Lowest subband of a rectangular wire with 350 meV barriers

In this cross-section the outer rectangles reach to infinity. The inner column is 8 nm wide, and the inner row is 5 nm high.

 1   2   3
 4  [5]  6
 7   8   9

Brackets mark the well material, with V = 0 and effective mass m = 0.067. Elsewhere V = 350 meV and m = 0.1. Bound the lowest level E of −∇·c∇ + V in the plane, where c = (38.1/m) meV·nm². Where is the coarse lower bound's slack?

Bounds are rounded outwards (lower ones down, upper ones up). Gaps come from the printed bounds.

In meV and nm, c = 568.7 in the well and 381.0 outside. Motion along any one column or row costs at least that line's one-dimensional lowest level ε.

line | well widths | ε ≥
column 1, 4, 7 | no well | 350
column 2, 5, 8 | 5 nm | 84.8
column 3, 6, 9 | no well | 350
row 1, 2, 3 | no well | 350
row 4, 5, 6 | 8 nm | 45.3
row 7, 8, 9 | no well | 350

With ε as the potential along the other axis, and the smaller c throughout, the adiabatic bound is E ≥ 119.2 by columns and 115.2 by rows. Hard walls around an 8×5 nm rectangle give E ≤ 568.7×89π²/1600 ≤ 312.3, already a bound state.

Hersch's method gives each shared border its own number p, and adds p∫ψ² over that border to the energy on one side and −p∫ψ² on the other, which changes nothing in total. Each rectangle then separates into intervals with these Robin coefficients at their ends (c∂ψ/∂n + pψ = 0), and E is at least the lowest rectangle's level. The table gives each interval's two coefficients and its ground state, with rounded constants and coordinates measured within the rectangle, and adds up the exact levels, each rounded down.

rectangle | x ends: ground state | y ends: ground state | level ≥
1 | (open, −211.2): exp(0.554x) | (−200.2, open): exp(−0.525y) | 350 − 117.1 − 105.2 = 127.7
2 | (211.2, 211.2): sin(0.277x + 0.46) | (−309.5, open): exp(−0.812y) | 350 + 29.2 − 251.5 = 127.7
3 | (−211.2, open): exp(−0.554x) | (−200.2, open): exp(−0.525y) | 350 − 117.1 − 105.2 = 127.7
4 | (open, −324.8): exp(0.852x) | (200.2, 200.2): cos(0.379y − 0.95) | 350 − 276.9 + 54.6 = 127.7
5 | (324.8, 324.8): sin(0.279x + 0.45) | (309.5, 309.5): cos(0.383y − 0.96) | 44.2 + 83.4 = 127.6
6 | (−324.8, open): exp(−0.852x) | (200.2, 200.2): cos(0.379y − 0.95) | 350 − 276.9 + 54.6 = 127.7
7 | (open, −211.2): exp(0.554x) | (open, −200.2): exp(0.525y) | 350 − 117.1 − 105.2 = 127.7
8 | (211.2, 211.2): sin(0.277x + 0.46) | (open, −309.5): exp(0.812y) | 350 + 29.2 − 251.5 = 127.7
9 | (−211.2, open): exp(−0.554x) | (open, −200.2): exp(0.525y) | 350 − 117.1 − 105.2 = 127.7

Hence E ≥ 127.6, set by rectangle 5. Subdividing tightens this. Each row below uses the optimal p on its grid for the lower bound, and Rayleigh–Ritz with piecewise biquadratic functions for the upper one. Those end in exponential tails.

parts per inner side | per open side | numbers p | lower | upper | gap/upper | time
1 | 1 | 12 | 127.72 | 128.22 | 0.39% | 8 ms
2 | 2 | 60 | 127.76 | 128.17 | 0.32% | 20 ms
4 | 4 | 264 | 127.79 | 127.91 | 0.094% | 40 ms
8 | 8 | 1104 | 127.810 | 127.828 | 0.014% | 0.1 s
16 | 17 | 4900 | 127.8162 | 127.8201 | 0.0031% | 0.6 s

Against 127.8201, the adiabatic 119.2 is 6.7% too low, Hersch's 127.6 is 0.17% too low, and the hard-wall value is 2.44 times as high.

With undivided rectangles, the best p makes all 9 levels equal, and their Lagrange multipliers act as probabilities. On the best trial state the 9 inequalities have a total slack of 127.8201 − 127.72 ≈ 0.10. The shares, uncertified, are:

rectangle | multiplier | trial probability | slack
5 | 86.3% | 86.4% | 1.6%
2, 8 (each) | 4.7% | 4.8% | 4.8%
4, 6 (each) | 1.8% | 1.8% | 4.9%
1, 3, 7, 9 (each) | 0.2% | 0.1% | 19.7%
sum as rounded | 100.1% | 100.0% | 99.8%